A wire network of seven cells at flux 1/3 per square

1 2 3 ·
4 3 3 5
6 3 3 7

Equal digits mark the unit squares of one cell, and thin wires follow the cells' outlines. With f = 1/3 flux quanta per square, bound the lowest eigenvalue λ of (−i d/ds − a)², where a is the vector potential along a wire and junctions are Kirchhoff. In a superconductor, λ sets the Little–Parks shift of Tc.

Bounds are rounded outwards (lower ones down, upper ones up). Percentages come from the printed bounds.

From the picture's lower left corner, the junctions are at A(1, 3), B(2, 3), C(0, 2), D(1, 2), E(3, 2), F(0, 1), G(1, 1), H(3, 1), I(4, 1), J(1, 0), K(3, 0). A ring of length P whose flux is δ from an integer costs at least (2πδ/P)². Share out each wire's kinetic energy among rings:

cells enclosed | wires | P | flux | level | share | share×level ≥
1 | AC AD CD | 4 | 1/3 | π²/36 | 1/4 | 0.0685
2 | AB AD BD | 4 | 1/3 | π²/36 | 1/4 | 0.0685
3 | BD BE DG EH GJ HK JK | 10 | 5/3 | π²/225 | 3/4 | 0.0328
4 | CD CF DG FG | 4 | 1/3 | π²/36 | 1/4 | 0.0685
5 | EH EI HI | 4 | 1/3 | π²/36 | 1/4 | 0.0685
6 | FG FJ GJ | 4 | 1/3 | π²/36 | 1/4 | 0.0685
7 | HI HK IK | 4 | 1/3 | π²/36 | 1/4 | 0.0685
1, 2, 3, 4, 5, 6, 7 | AB AC BE CF EI FJ IK JK | 14 | 11/3 | π²/441 | 1/4 | 0.0055

No wire's shares may exceed 1 in all, and each wire collects share×level from every ring through it. The phase θ is for later.

wire | cells beside it | ℓ | θ = 2πf∫x dy | share used | cost per probability
AB | 2 | 1 | 0 | 1/2 | 0.0685 + 0.0055 = 0.0740
AC | 1 | 2 | 0 | 1/2 | 0.0685 + 0.0055 = 0.0740
AD | 1, 2 | 1 | −2π/3 | 1/2 | 0.0685 + 0.0685 = 0.1370
BD | 2, 3 | 2 | −4π/3 | 1 | 0.0685 + 0.0328 = 0.1013
BE | 3 | 2 | −2π | 1 | 0.0328 + 0.0055 = 0.0383
CD | 1, 4 | 1 | 0 | 1/2 | 0.0685 + 0.0685 = 0.1370
CF | 4 | 1 | 0 | 1/2 | 0.0685 + 0.0055 = 0.0740
DG | 3, 4 | 1 | −2π/3 | 1 | 0.0328 + 0.0685 = 0.1013
EH | 3, 5 | 1 | −2π | 1 | 0.0328 + 0.0685 = 0.1013
EI | 5 | 2 | −8π/3 | 1/2 | 0.0685 + 0.0055 = 0.0740
FG | 4, 6 | 1 | 0 | 1/2 | 0.0685 + 0.0685 = 0.1370
FJ | 6 | 2 | 0 | 1/2 | 0.0685 + 0.0055 = 0.0740
GJ | 3, 6 | 1 | −2π/3 | 1 | 0.0328 + 0.0685 = 0.1013
HI | 5, 7 | 1 | 0 | 1/2 | 0.0685 + 0.0685 = 0.1370
HK | 3, 7 | 1 | −2π | 1 | 0.0328 + 0.0685 = 0.1013
IK | 7 | 2 | −8π/3 | 1/2 | 0.0685 + 0.0055 = 0.0740
JK | 3 | 2 | 0 | 1 | 0.0328 + 0.0055 = 0.0383

The cheapest wire bounds the whole, so λ ≥ 0.0383, set by BE and JK. From above, London's trial state has constant modulus. If its phase winds (0, 0, 2, 1, 0, 0, 0) times around the cells, its loop currents 2πj obey Kirchhoff's equations, with lengths as resistances and winding − flux as the source:

4j₁ − j₂ − j₄ = −1/3
−j₁ + 4j₂ − 2j₃ = −1/3
−2j₂ + 10j₃ − j₄ − j₅ − j₆ − j₇ = 2 − 5/3
−j₁ − j₃ + 4j₄ − j₆ = 1 − 1/3
−j₃ + 4j₅ − j₇ = −1/3
−j₃ − j₄ + 4j₆ = −1/3
−j₃ − j₅ + 4j₇ = −1/3

Thus j ≈ (−0.07518, −0.10259, −0.00093, 0.13520, −0.11142, −0.04977, −0.11142), and Σj×(right side) ≈ 0.23995. Times 4π², over the total length 24, this gives λ ≤ 0.3948. The windings (1, 0, 2, 0, 0, 0, 0) give the next-lowest value, 0.4007.

Solving on each wire gives an exact count. The levels below k² number Σ⌊kℓ/π⌋ plus the negative pivots of the Hermitian matrix with diagonal Σ cot kℓ and off-diagonals −Σexp(iθ)/sin kℓ.

Here every kℓ is below π, so only the pivots count.

k | pivots, A to K | count
0.5417 | 3.85, 1.75, 3.34, 3.32, 1.86, 2.53, 2.77, 2.92, 1.03, 1.27, 0.00023 | 0
0.5418 | 3.85, 1.74, 3.33, 3.32, 1.86, 2.52, 2.76, 2.92, 1.03, 1.27, −0.0027 | 1

The count gives 0.29343 ≤ λ ≤ 0.29355. The rings reach 13% of that upper bound, and London's exceeds it by 34%.

The three methods at this and other fields:

flux f | rings' bound, best shares | λ | London's bound | windings
1/12 | 0.0300 | 0.0592 to 0.0593 | 0.0614 | (0, 0, 1, 0, 0, 0, 0)
1/6 | 0.0524 | 0.106 to 0.107 | 0.115 | (0, 0, 1, 0, 0, 0, 0)
1/4 | 0.0797 | 0.218 to 0.219 | 0.246 | (0, 0, 2, 0, 0, 0, 0)
1/3 | 0.0409 | 0.29343 to 0.29355 | 0.395 | (0, 0, 2, 1, 0, 0, 0)
5/12 | 0.0842 | 0.328 to 0.329 | 0.496 | (1, 0, 2, 0, 0, 1, 1)
1/2 | 0.0920 | 0.333 to 0.334 | 0.490 | (0, 1, 2, 1, 0, 0, 1)